Heisenberg network of six spins with a staggered mode

With Pauli matrices X, Y, Z, and no cut-off on the quanta, whose energy is the unit,
H = h + a†a + gV(a + a†), g = 0.3,
h = 0.25(X₁X₂ + Y₁Y₂ + Z₁Z₂ + X₁X₅ + Y₁Y₅ + Z₁Z₅ + X₁X₆ + Y₁Y₆ + Z₁Z₆ + X₂X₃ + Y₂Y₃ + Z₂Z₃ + X₂X₅ + Y₂Y₅ + Z₂Z₅ + X₂X₆ + Y₂Y₆ + Z₂Z₆ + X₃X₄ + Y₃Y₄ + Z₃Z₄ + X₃X₅ + Y₃Y₅ + Z₃Z₅ + X₃X₆ + Y₃Y₆ + Z₃Z₆ + X₄X₅ + Y₄Y₅ + Z₄Z₅ + X₄X₆ + Y₄Y₆ + Z₄Z₆ + X₅X₆ + Y₅Y₆ + Z₅Z₆),
V = Z₁ − Z₂ + Z₃ + Z₄ − Z₅ − Z₆.
Enclose the lowest energy E.

Bounds are rounded outwards (lower ones down, upper ones up). Gaps come from the printed numbers.

h has the lowest level −2.707. With |A|² = A†A, dropping |a + gV|² leaves h − 0.09V² ≥ −4.844, where
V² = 6 − 2(Z₁Z₂ − Z₁Z₃ − Z₁Z₄ + Z₁Z₅ + Z₁Z₆ + Z₂Z₃ + Z₂Z₄ − Z₂Z₅ − Z₂Z₆ − Z₃Z₄ + Z₃Z₅ + Z₃Z₆ + Z₄Z₅ + Z₄Z₆ − Z₅Z₆).
The bound ignores the commutators
C = [h, V] = i(X₁Y₂ − Y₁X₂ + X₁Y₅ − Y₁X₅ + X₁Y₆ − Y₁X₆ − X₂Y₃ + Y₂X₃ + X₃Y₅ − Y₃X₅ + X₃Y₆ − Y₃X₆ + X₄Y₅ − Y₄X₅ + X₄Y₆ − Y₄X₆),
D = [V, C] = −4(X₁X₂ + Y₁Y₂ + X₁X₅ + Y₁Y₅ + X₁X₆ + Y₁Y₆ + X₂X₃ + Y₂Y₃ + X₃X₅ + Y₃Y₅ + X₃X₆ + Y₃Y₆ + X₄X₅ + Y₄Y₅ + X₄X₆ + Y₄Y₆),
C†C = 16 − 2(Z₁Z₂ + Z₁Z₅ + Z₁Z₆ + Z₂Z₃ + Z₃Z₅ + Z₃Z₆ + Z₄Z₅ + Z₄Z₆) + 6(X₁X₃ + Y₁Y₃ + X₅X₆ + Y₅Y₆) + 4(X₁X₄ + Y₁Y₄ + X₂X₅ + Y₂Y₅ + X₂X₆ + Y₂Y₆ + X₃X₄ + Y₃Y₄) − 2(X₁X₂Y₃Y₅ + X₁Y₂Y₃X₅ + Y₁X₂X₃Y₅ + Y₁Y₂X₃X₅ + X₁X₂Y₃Y₆ + X₁Y₂Y₃X₆ + Y₁X₂X₃Y₆ + Y₁Y₂X₃X₆ − X₁Y₂X₄Y₅ + X₁Y₂Y₄X₅ + Y₁X₂X₄Y₅ − Y₁X₂Y₄X₅ − X₁Y₂X₄Y₆ + X₁Y₂Y₄X₆ + Y₁X₂X₄Y₆ − Y₁X₂Y₄X₆ + X₁Y₃X₅Y₆ + X₁Y₃Y₅X₆ + Y₁X₃X₅Y₆ + Y₁X₃Y₅X₆ + X₁Y₄X₅Y₆ + X₁Y₄Y₅X₆ + Y₁X₄X₅Y₆ + Y₁X₄Y₅X₆ + X₂Y₃X₄Y₅ − X₂Y₃Y₄X₅ − Y₂X₃X₄Y₅ + Y₂X₃Y₄X₅ + X₂Y₃X₄Y₆ − X₂Y₃Y₄X₆ − Y₂X₃X₄Y₆ + Y₂X₃Y₄X₆ + X₃Y₄X₅Y₆ + X₃Y₄Y₅X₆ + Y₃X₄X₅Y₆ + Y₃X₄Y₅X₆) + 4(X₁Y₂X₃Y₅ + Y₁X₂Y₃X₅ + X₁Y₂X₃Y₆ + Y₁X₂Y₃X₆ + X₁X₃Y₅Y₆ + Y₁Y₃X₅X₆ + X₁X₄Y₅Y₆ + Y₁Y₄X₅X₆ + X₃X₄Y₅Y₆ + Y₃Y₄X₅X₆).

Eigenstates have ⟨[H, Va]⟩ = ⟨(C − V)a − gV²⟩ = 0. Adding cg times this and its adjoint turns the square into |a + g(1 − c)V − gcC|², and leaves h − g²[(1 + c²)V² − c(1 − c)D + c²C†C]. Its lowest level, a lower bound on E for any c, is at least −4.771 at c = 0.05, −4.733 at 0.1, −4.730 at 0.15, −4.765 at 0.2 and −4.891 at 0.25 (near the best of eleven values tried, 10 ms in all). For c = 0.15 the operator is
h − 0.092025V² + 0.011475D − 0.002025C†C.

The adiabatic bound works with the coordinate q = (a + a†)/2 instead. The zero-point energy of an oscillator of frequency κ gives a†a ≥ (1 − κ²)q² − (1 − κ)/2, and what is left can be minimized at each q. The lowest level of h + 0.6qV is concave in q, so it lies above its chords, and its slope is at most 3.6 in size. At q = 0, ±0.4, …, ±2.4 it is at least −2.708, −3.315, −4.478, −5.779, −7.135, −8.517, −9.915. With κ = 0.1 the worst piece is −1.607 − 3.455q + 0.99q² − 0.45, at q ≈ 1.745, so E ≥ −5.072. A finer and wider grid gives −5.069 at κ = 0.1, and a coherent state at q = 1.7 gives E ≤ −4.587.

Ritz gives −3.297 with 1 quantum, −3.752 with 2, −4.306 with 4, −4.591 with 8 and −4.6065200 with 16. From below, E ≥ x if every 64×64 pivot Fₙ = h + n − x − (n + 1)g²VFₙ₊₁⁻¹V is positive, where a completed square shows Fₙ ≥ n/2 for large n. With that and Ritz at 29 quanta, E is in [−4.6065204, −4.6065203] (0.1 s). Relative to the shift from h's level (≈ 1.90) the gaps are 12% (square), 6.5% (commutator) and 24% (adiabatic).

uncertified means | h | V² | D | C†C
lowest level at c = 0 | −2.07 | 30.79 | 20.27 | 13.16
at c = 0.15 | −1.86 | 32.76 | 15.69 | 15.62
Ritz state, with ⟨a†a⟩ ≈ 2.9 | −1.65 | 33.65 | 11.83 | 31.24

As g varies, with the lower bounds on the left:
g | square | commutator (c) | adiabatic (κ) | E | coherent state
0.075 | −2.785 | −2.766 (0.25) | −2.785 (0.85) | [−2.746, −2.745] | −2.707
0.15 | −3.072 | −2.993 (0.25) | −3.080 (0.45) | [−2.905, −2.904] | −2.724
0.225 | −3.715 | −3.586 (0.2) | −3.814 (0.15) | [−3.427, −3.426] | −3.354
0.3 | −4.844 | −4.730 (0.15) | −5.069 (0.1) | [−4.607, −4.606] | −4.587
0.45 | −8.588 | −8.527 (0.05) | −8.962 (0.05) | [−8.473, −8.472] | −8.467
0.6 | −14.132 | −14.097 (0.03) | −14.567 (0) | [−14.069, −14.068] | −14.058